Effective mass along ∇x from the ground state's density, in a simple cubic lattice with space group Pa3̄

In the infinite continuum, H = −∇² + (∇²√ρ)/√ρ has ground state √ρ, where

ρ = 1 + 0.1 C₁
C₁ = cos(3x + 2z) − cos(3x − 2z) + cyclic

For small k along ∇x the lowest band is φ|k|². Bound φ = m/m*, which is also a mean-field condensate's superfluid fraction at this density. “+ cyclic” adds the two images, under x → y → z → x, of all the terms before it in its sum.

Bounds and percentage ranges are rounded outwards (lower limits down, upper ones up). Percentages come from the printed numbers.

For periodic u, the state √ρ exp(iκ(x + u)) has energy κ²J, where J = ⟨ρ|∇(x + u)|²⟩ is a mean over the cell. The best u is exact to order κ², so φ = min J. Subdividing the cell proves 0.45 ≤ ρ ≤ 1.55, so φ ≥ 0.45. By Cauchy–Schwarz, any conserved current also gives a lower bound. A uniform one gives φ ≥ 1/⟨1/ρ⟩ ≥ 0.96, and straight streamlines (Leggett) the mean of each line's harmonic mean, φ ≥ 0.97. At fixed x, ρ averages to 1, so no u(x) improves on φ ≤ 1.

Any u has a residual r = ∇·ρ∇(x + u), and correcting it would lower J by exactly ⟨r (−∇·ρ∇)⁻¹ r⟩. Replacing ρ there by its extremes puts the minimum between J − R/0.45 and J − R/1.55, where R = ⟨r (−∇²)⁻¹ r⟩. These twelve waves are needed, with −∇²f = tf:

wave | t | mean square
f₁ = cos 3x sin 2z | 13 | 1/4
f₂ = cos 2x sin 3y | 13 | 1/4
f₃ = cos 3x sin 2y cos z | 14 | 1/8
f₄ = cos 2x cos y sin 3z | 14 | 1/8
f₅ = sin x sin 3y sin 2z | 14 | 1/8
f₆ = sin 4x | 16 | 1/2
f₇ = sin 6x | 36 | 1/2
f₈ = sin 5x sin 3y sin 2z | 38 | 1/8
f₉ = cos 3x sin 2y cos 5z | 38 | 1/8
f₁₀ = cos 2x cos 5y sin 3z | 38 | 1/8
f₁₁ = sin 6x cos 4z | 52 | 1/4
f₁₂ = sin 4x cos 6y | 52 | 1/4

∇x·∇C₁ = −6 f₁ − 4 f₂. So u = 0 has r = −0.6 f₁ − 0.4 f₂ and R = 0.6²×(1/4)/13 + 0.4²×(1/4)/13 ≈ 0.01000, giving 0.977 ≤ φ ≤ 0.994. Next vary u in f₁ and f₂.

−∇·(C₁∇f₁) = −7 f₃ + 7 f₅ − 9 f₇ − 19 f₈ + 19 f₉ + 13 f₁₁
−∇·(C₁∇f₂) = −7 f₄ − 7 f₅ − 4 f₆ − 19 f₈ + 19 f₁₀ + 13 f₁₂

With coefficients c₁ and c₂, J = 1 + 0.3 c₁ + 0.2 c₂ + 3.25 c₁² + 3.25 c₂². Near its minimum, u = −0.046 f₁ − 0.031 f₂ has J ≈ 0.990000 and
r = −0.002 f₁ + 0.003 f₂ − 0.0322 f₃ − 0.0217 f₄ + 0.0105 f₅ − 0.0124 f₆ − 0.0414 f₇ − 0.1463 f₈ + 0.0874 f₉ + 0.0589 f₁₀ + 0.0598 f₁₁ + 0.0403 f₁₂.
Then R ≈ 0.000175 (its largest parts being 40% from f₈, 14% from f₉ and 14% from f₇), so 0.98961 ≤ φ ≤ 0.98989. The best u has the symmetry of ∇x·∇ρ, and all such waves up to a cutoff give:

symmetrized waves in u | J ≤ | φ ≥ | φ ≤ | width/(1 − φ) | time
25 with t ≤ 13 | 0.99001 | 0.98961 | 0.98989 | 2.7% | 1 ms
58 with t ≤ 22 | 0.98999 | 0.98963 | 0.98988 | 2.5% | 1 ms
131 with t ≤ 40 | 0.989847 | 0.989779 | 0.989828 | 0.48% | 23 ms
290 with t ≤ 67 | 0.9898182 | 0.9898104 | 0.9898160 | 0.055% | 24 ms

So 1.0102887 ≤ m*/m ≤ 1.0102945. Second order in ρ − 1 gives 1 − 0.01000, which is provably too high, by 1.8% to 1.9% of 1 − φ.

Changing the modulation gives:

ρ | second order | certified φ
1 + 0.05 C₁ | 0.9975 | [0.9974, 0.9975]